Is the CCSD density matrix that of any state? BeBH with Be–B at 2.3 Å, (6e, 9o)

The model geometry is Cs, with these bond lengths in Å: Be–B 1.92; B–H 1.22. Angle: H–B–Be 121°. From there Be–B is set to 2.3 Å, the pieces moving rigidly. H is the Coulomb Hamiltonian of 6 electrons in the 9 natural orbitals of a ¹A′ CASSCF/cc-pVDZ solution, with 2 inner orbitals (2 a′) kept full. This finite model is defined by its integrals in double precision, and its lower bounds say nothing about the continuum.

Orbitals (Cs labels; main atomic weights):
1 (a′): σ(B–H); H 1s 50%, B 2p 29%
2 (a′): σ(Be–B); B 2s 38%, Be 2s 31%, B 2p 27%
3 (a′): σ*(Be–B); Be 2s 48%, B 2p 24%
4 (a′): σ(Be–B); B 2p 56%, Be 2p 32%
5 (a″): π(Be–B); B 2p 62%, Be 2p 34%
6 (a′): Be 2p
7 (a″): π*(Be–B); Be 2p 65%, B 2p 31%
8 (a′): σ*(Be–B); Be 2p 60%, B 2p 22%
9 (a′): σ*(B–H); H 1s 47%, B 2p 33%

The determinant Φ with occupations |222000000⟩ lies at −39.6945 hartree. E is H's lowest singlet eigenvalue, in millihartree (mEh) from there, and −E will be called the correlation energy. Which positivity conditions do the CCSD moments break, and does that take the CCSD energy below E?

Energy bounds are rounded outwards (lower ones down, upper ones up), and the Hartree–Fock, MP2, CCSD and CCSD(T) energies towards E. The bounds' gaps, and the percentages that follow, come from the printed numbers.

⟨H⟩ is linear in the one- and two-electron density matrices (the moments), so its minimum under conditions that every state obeys is a lower bound, here certified in interval arithmetic. The minimizing moments are called the optimum. With annihilators a, occupations n = a†a and their total N, ⟨B†B⟩ ≥ 0 for any linear combination B of monomials aa (D), a†a† (Q) or a†a (G). For aaa (T1) or a†aa (T2), the three-electron terms cancel in ⟨B†B + BB†⟩ ≥ 0. The moments are spin-invariant, and obey the sum rules ⟨X(N − 6)⟩ = ⟨XS_z⟩ = 0 for X = 1 or a†a.

Full CI (1,316 ¹A′ functions) gives a state Ψ with the leading weights |222000000⟩ 0.783, |220200000⟩ 0.121, |211010100⟩ 0.018, |202020000⟩ 0.0085, |211101000⟩ 0.0080, |220020000⟩ 0.0076. Ψ proves E ≤ −109.120 and is numerically exact, so a lower bound's gap to that is its own slack. MP2, CCSD (iterated from the CISD amplitudes) and CCSD(T) are floating-point values for the same H, on the restricted Hartree–Fock solution that Φ relaxes to. Its HOMO–LUMO gap is 0.29 hartree. In mEh from Φ, it lies at −3.813, MP2 at −61.191, CCSD at −106.497 and CCSD(T) at −108.138.

The CCSD moments are symmetrized matrix elements between its left (Λ) and right states. They obey the sum rules and give its energy, but since the two states differ, squares need not be positive. Like the optima, they are uncertified. In this selection, n with no arrow counts both spins, and S is an orbital's spin.
rounded mean of | Ψ | CCSD | DQG+T1+T2 | DQG
n₁ | 1.979 | 1.980 | 1.978 | 1.967
n₂ | 1.911 | 1.917 | 1.908 | 1.882
n₃ | 1.658 | 1.684 | 1.652 | 1.626
n₄ | 0.275 | 0.254 | 0.279 | 0.292
n₅ | 0.060 | 0.055 | 0.062 | 0.085
n₆ | 0.038 | 0.036 | 0.039 | 0.048
n₇ | 0.035 | 0.033 | 0.036 | 0.039
n₈ | 0.024 | 0.022 | 0.025 | 0.033
n₉ | 0.020 | 0.019 | 0.020 | 0.029
a†₄↑a†₄↓a₃↓a₃↑ | −0.318 | −0.309 | −0.319 | −0.323
a†₅↑a†₅↓a₂↓a₂↑ | −0.100 | −0.100 | −0.102 | −0.136
a†₉↑a†₉↓a₁↓a₁↑ | −0.084 | −0.084 | −0.084 | −0.103
S₂·S₃ | −0.022 | −0.023 | −0.023 | −0.016
S₅·S₇ | −0.015 | −0.014 | −0.015 | −0.018

An eigenvalue is the least value of a condition's mean square over B with coefficients of norm 1. For the CCSD moments:
condition | eigenvalue | its operator B
D | −0.00050 | 0.58 a₅↓a₅↑ − 0.58 a₄↓a₄↑ + 0.41 a₈↓a₈↑ + 0.29 a₆↓a₆↑ − 0.14 a₃↓a₃↑ + …
Q | −0.00011 | 0.68 a†₁↑a†₁↓ + 0.44 a†₁↑a†₃↓ − 0.44 a†₁↓a†₃↑ − 0.33 a†₂↑a†₂↓ − 0.14 a†₁↑a†₂↓ + …
G | −0.00038 | 0.53 a†₂↑a₈↑ + 0.53 a†₂↓a₈↓ − 0.24 a†₃↑a₈↑ − 0.24 a†₃↓a₈↓ + 0.24 a†₁↑a₉↑ + …
T1 | −0.00022 | 0.73 a₇↑a₂↓a₂↑ + 0.40 a₅↑a₃↑a₂↓ − 0.34 a₅↑a₂↓a₂↑ − 0.30 a₅↑a₃↓a₂↑ + 0.13 a₇↑a₃↓a₂↑ + …
T2 | −0.0019 | 0.38 n₄↓a₃↑ + 0.38 n₄↑a₃↑ − 0.32 a†₃↓a₄↓a₄↑ − 0.27 a†₅↑a₇↑a₂↑ − 0.22 a†₅↓a₇↓a₂↑ + …

CCSD violates D, for example on orbitals 2 [σ(Be–B)] and 8 [σ*(Be–B)]. Take B₁ = a₂↓a₂↑ and B₂ = a₈↓a₈↑.
rounded mean of | Ψ | CCSD
B₁†B₁ = n₂↑n₂↓ | 0.93401 | 0.93768
B₂†B₂ = n₈↑n₈↓ | 0.00626 | 0.00524
B₁†B₂ = a†₂↑a†₂↓a₈↓a₈↑ | −0.07283 | −0.07043
In the last column the cross term's size exceeds the Cauchy–Schwarz limit √(0.93768×0.00524) = 0.07010. For B = B₁ + 13B₂, ⟨B†B⟩ = 0.93768 + 169×0.00524 − 26×0.07043 = −0.00794, against 0.09837 in Ψ.

CCSD violates T2, for example on orbitals 2 [σ(Be–B)], 3 [σ*(Be–B)], 5 [π(Be–B)] and 7 [π*(Be–B)]. Take B₁ = a†₂↓a₇↑a₅↑, B₂ = a†₅↓a₇↑a₂↑, B₃ = a†₅↓a₅↑a₃↑ and B₄ = a†₅↓a₇↑a₃↑ (braces are anticommutators).
rounded mean of | Ψ | CCSD
{B₁†, B₁} = (1−n₂↓)n₅↑n₇↑ + n₂↓(1−n₅↑)(1−n₇↑) = n₂↓ − n₂↓n₅↑ − n₂↓n₇↑ + n₅↑n₇↑ | 0.932737 | 0.935960
{B₂†, B₂} = n₂↑(1−n₅↓)n₇↑ + (1−n₂↑)n₅↓(1−n₇↑) | 0.016269 | 0.016318
{B₃†, B₃} = n₃↑n₅↑(1−n₅↓) + (1−n₃↑)(1−n₅↑)n₅↓ | 0.011635 | 0.011093
{B₄†, B₄} = n₃↑(1−n₅↓)n₇↑ + (1−n₃↑)n₅↓(1−n₇↑) | 0.011401 | 0.008359
{B₁†, B₂} = −[n₇↑ + (1−n₇↑)]a†₅↑a†₅↓a₂↓a₂↑ = −a†₅↑a†₅↓a₂↓a₂↑ | 0.099841 | 0.099792
{B₁†, B₃} = [n₅↑ + (1−n₅↑)]a†₅↓a†₇↑a₃↑a₂↓ = a†₅↓a†₇↑a₃↑a₂↓ | 0.067549 | 0.065414
{B₁†, B₄} = [n₇↑ + (1−n₇↑)]a†₅↑a†₅↓a₃↑a₂↓ = a†₅↑a†₅↓a₃↑a₂↓ | 0.011782 | 0.010338
{B₂†, B₃} = [(1−n₅↓) + n₅↓]a†₂↑a†₇↑a₅↑a₃↑ = a†₂↑a†₇↑a₅↑a₃↑ | 0.011512 | 0.012421
{B₂†, B₄} = [(1−n₅↓)n₇↑ − n₅↓(1−n₇↑)]a†₂↑a₃↑ = −(n₅↓ − n₇↑)a†₂↑a₃↑ | 0.002972 | 0.002809
{B₃†, B₄} = [n₃↑(1−n₅↓) − (1−n₃↑)n₅↓]a†₅↑a₇↑ = (n₃↑ − n₅↓)a†₅↑a₇↑ | −0.000562 | −0.000981
For B = B₁ − 22B₂ + 20B₃ + 9B₄, the last column gives ⟨B†B + BB†⟩ = 0.935960 + 484×0.016318 + 400×0.011093 + 81×0.008359 − 44×0.099792 + 40×0.065414 + 18×0.010338 − 880×0.012421 − 396×0.002809 − 360×0.000981 = −0.036057, against 1.395654 in Ψ.

The lower bounds L are:
conditions | L | gap over −E | seconds
DQ | −537.147 | 392% | 0.9
DQG | −126.641 | 16% | 1.3
DQG+T1 | −122.501 | 12% | 2.9
DQG+T1+T2 | −109.949 | 0.76% | 32
Each comes with an identity ⟨H⟩ − L = a sum of squares, which holds for any moments that obey the sum rules. Split by condition, the certificates found give, in mEh:
certificate | moments | D | Q | G | T1 | T2 | rounding | ⟨H⟩ − L
DQ | Ψ | 398.132 | 29.894 | – | – | – | 0.001 | 428.027
DQ | CCSD | 400.859 | 29.791 | – | – | – | 0.000 | 430.650
DQG | Ψ | 4.315 | 1.432 | 11.774 | – | – | 0.000 | 17.521
DQG | CCSD | 4.643 | 1.493 | 14.007 | – | – | 0.001 | 20.144
DQG+T1 | Ψ | 2.637 | 0.000 | 6.469 | 4.275 | – | 0.000 | 13.381
DQG+T1 | CCSD | 2.994 | 0.000 | 8.549 | 4.461 | – | 0.000 | 16.004
DQG+T1+T2 | Ψ | 0.066 | 0.011 | 0.073 | 0.000 | 0.678 | 0.001 | 0.829
DQG+T1+T2 | CCSD | 0.202 | 0.023 | 0.243 | 0.000 | 2.985 | −0.001 | 3.452

CCSD is at least 2.623 mEh above E (about 2.4% of −E), although no state has its moments. CCSD(T) is at least 0.982 mEh above E (about 0.90% of −E). MP2 is at least 47.929 mEh above E (about 44% of −E).